Bottom of the lowest band, from local energies, in a body-centred orthorhombic lattice with space group I222

A particle in the infinite continuum has H = −∇² + V, where

V = −6 C₁ − 5 C₂ + 4 C₃
C₁ = cos x cos y
C₂ = cos x cos z
C₃ = sin 2x sin y sin z

The coordinates are the phases bᵢ·r of the conventional cell's reciprocal basis, so ∇² = ∂x² + 1.5∂y² + 2∂z², with energies in units of ħ²b₁²/2m. Reciprocal vectors G = (h, j, l) have integer entries with h + j + l even, and |G|² = h² + 1.5j² + 2l². Bound the least energy E₀, which is measured from V's mean.

Bounds are rounded outwards (lower ones down, upper ones up). Percentages come from the printed numbers.

Term by term V ≥ −(6×1 + 5×1 + 4×1) = −15, and subdividing the cell proves V ≥ v = −11.1. To improve on E₀ ≥ −11.1, write H = (∇ + ∇S)†·(∇ + ∇S) + ε, with S real and periodic. Here ε = V + ∇²S − |∇S|² is the local energy of exp(−S). The first term is nonnegative and annihilates exp(−S), so min ε ≤ E₀ ≤ max ε (Barta).

Build S from C₁, C₂ and C₃. Each symmetrized wave C below has −∇²C = tC, so its coefficient in ∇Cᵢ·∇Cⱼ is that in CᵢCⱼ times (tᵢ + tⱼ − t)/2.

wave | t | size at most
C₁ | 2.5 | 1
C₂ | 3 | 1
C₃ | 7.5 | 1
C₄ = cos y cos z | 3.5 | 1
C₅ = cos 2x | 4 | 1
C₆ = cos 2y | 6 | 1
C₇ = cos 2x cos y cos z | 7.5 | 1
C₈ = cos 2z | 8 | 1
C₉ = sin x sin 2y sin z | 9 | 1
C₁₀ = cos 2x cos 2y | 10 | 1
C₁₁ = sin x sin y sin 2z | 10.5 | 1
C₁₂ = cos 2x cos 2z | 12 | 1
C₁₃ = cos 2y cos 2z | 14 | 1
C₁₄ = cos 4x | 16 | 1
C₁₅ = sin 3x sin 2y sin z | 17 | 1
C₁₆ = sin 3x sin y sin 2z | 18.5 | 1
C₁₇ = cos 4x cos 2y | 22 | 1
C₁₈ = cos 4x cos 2z | 24 | 1
C₁₉ = cos 4x cos 2y cos 2z | 30 | 1

C₁² = 1/4 + (1/4) C₅ + (1/4) C₆ + (1/4) C₁₀, so |∇C₁|² = 5/8 + (1/8) C₅ − (1/8) C₆ − (5/8) C₁₀
C₁C₂ = (1/2) C₄ + (1/2) C₇, so ∇C₁·∇C₂ = (1/2) C₄ − (1/2) C₇
C₁C₃ = (1/4) C₉ + (1/4) C₁₅, so ∇C₁·∇C₃ = (1/8) C₉ − (7/8) C₁₅
C₂² = 1/4 + (1/4) C₅ + (1/4) C₈ + (1/4) C₁₂, so |∇C₂|² = 3/4 + (1/4) C₅ − (1/4) C₈ − (3/4) C₁₂
C₂C₃ = (1/4) C₁₁ + (1/4) C₁₆, so ∇C₂·∇C₃ = −C₁₆
C₃² = 1/8 − (1/8) C₆ − (1/8) C₈ + (1/8) C₁₃ − (1/8) C₁₄ + (1/8) C₁₇ + (1/8) C₁₈ − (1/8) C₁₉, so |∇C₃|² = 15/16 − (9/16) C₆ − (7/16) C₈ + (1/16) C₁₃ + (1/16) C₁₄ − (7/16) C₁₇ − (9/16) C₁₈ + (15/16) C₁₉

For S = s₁C₁ + s₂C₂ + s₃C₃, ε has mean −0.625 s₁² − 0.75 s₂² − 0.9375 s₃², and its terms include C₁ times −6 − 2.5 s₁, C₂ times −5 − 3 s₂ and C₃ times 4 − 7.5 s₃.

The coefficients −2.4, −5/3 and 8/15 would make ∇²S cancel V. Tuned for a term-by-term estimate, S = −0.23 C₁ − 0.37 C₂ + 0.53 C₃ gives
ε = −0.39908125 − 5.425 C₁ − 3.89 C₂ + 0.025 C₃ − 0.0851 C₄ − 0.0408375 C₅ + 0.16461875 C₆ + 0.0851 C₇ + 0.15711875 C₈ + 0.030475 C₉ + 0.0330625 C₁₀ + 0.102675 C₁₂ − 0.01755625 C₁₃ − 0.01755625 C₁₄ − 0.213325 C₁₅ − 0.3922 C₁₆ + 0.12289375 C₁₇ + 0.15800625 C₁₈ − 0.26334375 C₁₉.
The waves add up to at most 11.224 in size, so E₀ ≥ −11.63, which is no better than v.

Tuned for the true minimum, S = −1.1 C₁ − 0.96 C₂ + 0.26 C₃ gives
ε = −1.510825 − 3.25 C₁ − 2.12 C₂ + 2.05 C₃ − 1.056 C₄ − 0.38165 C₅ + 0.189275 C₆ + 1.056 C₇ + 0.259975 C₈ + 0.0715 C₉ + 0.75625 C₁₀ + 0.6912 C₁₂ − 0.004225 C₁₃ − 0.004225 C₁₄ − 0.5005 C₁₅ − 0.4992 C₁₆ + 0.029575 C₁₇ + 0.038025 C₁₈ − 0.063375 C₁₉.
Subdivision proves −5.95 ≤ ε ≤ 5.4 everywhere.

Since min ε is concave in S, it can be maximized numerically, and then proved by subdivision. The listed waves join S in order of their terms' sizes in the last ε above. The shortfall is measured from the upper end of −4.932 ≤ E₀ ≤ −4.931, which Ritz's method and a Schur complement give in 489 fully symmetric functions (the ground state is positive, so it has that symmetry).

waves in S | rounded coefficients of C₁, C₂, C₃ | E₀ ≥ | relative shortfall | time
C₁, C₂ and C₃ | −1.0, −0.96, 0.25 | −5.903 | 20% | 0.2 s
+ C₄, C₇ | −1.3, −1.0, 0.26 | −5.724 | 16% | 0.7 s
+ C₁₀, C₁₂, C₁₅ | −1.5, −1.1, 0.33 | −5.292 | 7.3% | 2.5 s
+ C₅, C₆, C₈, C₉, C₁₆ | −1.5, −1.1, 0.34 | −5.190 | 5.3% | 0.5 s
+ C₁₁, C₁₃, C₁₄, C₁₇, C₁₈, C₁₉ | −1.5, −1.2, 0.34 | −5.118 | 3.8% | 0.6 s
+ 19 more from the previous row's ε | −1.6, −1.2, 0.35 | −5.048 | 2.4% | 1.4 s

Add one wave to C₁, C₂ and C₃ and optimize again, for six of the 16 others. C₄ with a rounded coefficient of −0.051 gives E₀ ≥ −5.760 (removing 15% of the shortfall), C₇ with 0.036 gives −5.744 (16%), C₁₀ with 0.074 gives −5.621 (29%) and C₁₂ with 0.057 gives −5.630 (28%). C₁₅ and C₁₆ each remove little or nothing.

Second-order perturbation theory gives −6²×(1/4)/2.5 − 5²×(1/4)/3 − 4²×(1/8)/7.5 ≈ −5.950, which is provably too low, by about 21% of |E₀|.